A four-state model of the π population of N1 in imidazol-2-one, bounded by hand

Imidazol-2-one, C₃H₄N₂O, is the planar ring NH–C(O)–NH–CH–CH, numbered 1 to 5 in that order, with O6 on C2. The ring atoms lie on a circle in the yz plane, with z pointing from its centre to C2 and numbers increasing from +z towards +y, and outside bonds are radial. Its bonds, and their symmetric copies, are N1–C2 = 1.39, N3–C4 = 1.39, C4–C5 = 1.36, C2–O6 = 1.22, N–H = 1.01 and C–H = 1.09 Å. Take the Coulomb Hamiltonian Ĥ of 8 π electrons (36 more are frozen) in 6 orbitals: π₁² π₂² π₃² π₄² of Hartree–Fock (RHF) in cc-pVDZ, and the 2 virtual π combinations closest to the STO-3G space. A is the π population of N1, the number of electrons in its atomic orbital, averaged over its C₂v images. Atomic orbitals are the valence STO-3G functions, projected on the active orbitals and Löwdin-orthogonalized.

Keep only the RHF determinant Φ and the normalized parts π₄² → π₅² of ĤΦ, π₃ → π₅ of AΦ and π₂² → π₆² of ĤΦ. In that order, rounding defines a finite model. With rows separated by semicolons, the energy above Φ's, in 0.01 Eh, is
H = [0, 9, 0, 8; 9, 73, −2, 0; 0, −2, 52, 0; 8, 0, 0, 110],
and A = 1.708 + 0.01B, with
B = [0, 0, 22, 0; 0, −17, 0, 0; 22, 0, −39, 0; 0, 0, 0, 12].
Enclose ⟨B⟩ in the lowest eigenvector ψ of H, whose eigenvalue is E₀. Bounds are rounded outwards.

The bounds on s² and 2sΔ, and the second proof's energy U, are rounded up before they are used. Widths and the percentage come from the printed numbers.

Without its first row and column, H has Gershgorin discs that start at 73 − 2 = 71, 52 − 2 = 50 and 110. By interlacing, its second eigenvalue is at least β = 50. The discs of B give −61 ≤ B ≤ 22. A trial vector with mean energy U and variance σ² is within an angle of ψ whose sine s obeys s² ≤ σ²/(σ² + (β − U)²). If B has mean b and variance Δ² in it, splitting ψ along and across it gives b − 2sΔ − s²(b + 61) ≤ ⟨B⟩ ≤ b + 2sΔ + s²(22 − b).

Φ itself has U = b = 0, σ² = 9² + 8² = 145 and Δ² = 22² = 484. So s² ≤ 145/(145 + 50²) ≈ 0.0549, 2sΔ ≤ 10.4, and ⟨B⟩ lies in [−14, 12].

First-order perturbation theory gives (1, −9/73, 0/52, −8/110), and 20 times that rounds to v = (20, −2, 0, −1). Then v·v = 405, Hv = (−26, 34, 4, 50) and Bv = (0, 34, 440, −12), so U = −638/405 ≈ −1.57531, σ² = 4348/405 − U² ≈ 8.2542, b = −56/405 ≈ −0.138 and Δ² = 194900/405 − b² ≈ 481.2. So s² ≤ 8.2542/(8.2542 + 51.575²) ≈ 0.00310, 2sΔ ≤ 2.45, and ⟨B⟩ lies in [−2.8, 2.4].

Correcting each entry but the first by its residual over H_ii − U gives (20, −2 − 30.8/74.6, −4/53.6, −1 − 48.4/111.6), and 5 times that rounds to v = (100, −12, 0, −7). Then v·v = 10193, Hv = (−164, 24, 24, 30) and Bv = (0, 204, 2200, −84), so U = −16898/10193 ≈ −1.6578044, σ² = 28948/10193 − U² ≈ 0.091673, b = −1860/10193 ≈ −0.182 and Δ² = 4888672/10193 − b² ≈ 479.6. So s² ≤ 0.091673/(0.091673 + 51.658²) ≈ 3.44×10⁻⁵, 2sΔ ≤ 0.257, and ⟨B⟩ lies in [−0.45, 0.08].

A second proof needs no gap. If H + λB − L is positive, its mean in ψ gives λ⟨B⟩ ≥ L − E₀ ≥ L − U, with U = −1.6578 from the last v. Each L is just under the lowest eigenvalue of H + λB, found numerically, at the best of 12 round λ of each sign. For λ = 0.01 and L = −1.664 that matrix is [1.664, 9, 0.22, 8; 9, 74.494, −2, 0; 0.22, −2, 53.274, 0; 8, 0, 0, 111.784]. Eliminating from the last row up, exactly but shown rounded, leaves [1.09147, 9, 0.22; 9, 74.494, −2; 0.22, −2, 53.274], then [1.09056, 9.00826; 9.00826, 74.41892], and finally 1.09056 − 9.00826²/74.41892 ≈ 0.0001. All pivots are positive, so ⟨B⟩ ≥ (−1.664 + 1.6578)/0.01 = −0.62.

For λ = −0.01 and L = −1.6564 that matrix is [1.6564, 9, −0.22, 8; 9, 74.8264, −2, 0; −0.22, −2, 54.0464, 0; 8, 0, 0, 111.5364]. Eliminating from the last row up, exactly but shown rounded, leaves [1.0826, 9, −0.22; 9, 74.8264, −2; −0.22, −2, 54.0464], then [1.0817, 8.99186; 8.99186, 74.75239], and finally 1.0817 − 8.99186²/74.75239 ≈ 8×10⁻⁵. All pivots are positive, so ⟨B⟩ ≤ (−1.6564 + 1.6578)/(−0.01) = −0.14.

The second proof's interval is 1.1 times narrower than the first proof's best. Together they put ⟨B⟩ in [−0.45, −0.14], and this model's ⟨A⟩ in [1.7035, 1.7066]. Diagonalization (uncertified) gives E₀ = −1.6592, a second eigenvalue of 51.8 against β = 50, and ⟨B⟩ = −0.377, of whose size the width is 82%. With all ¹A₁ states of these orbitals, ⟨A⟩ would be 1.703; the bounds cover neither the truncation nor the rounding.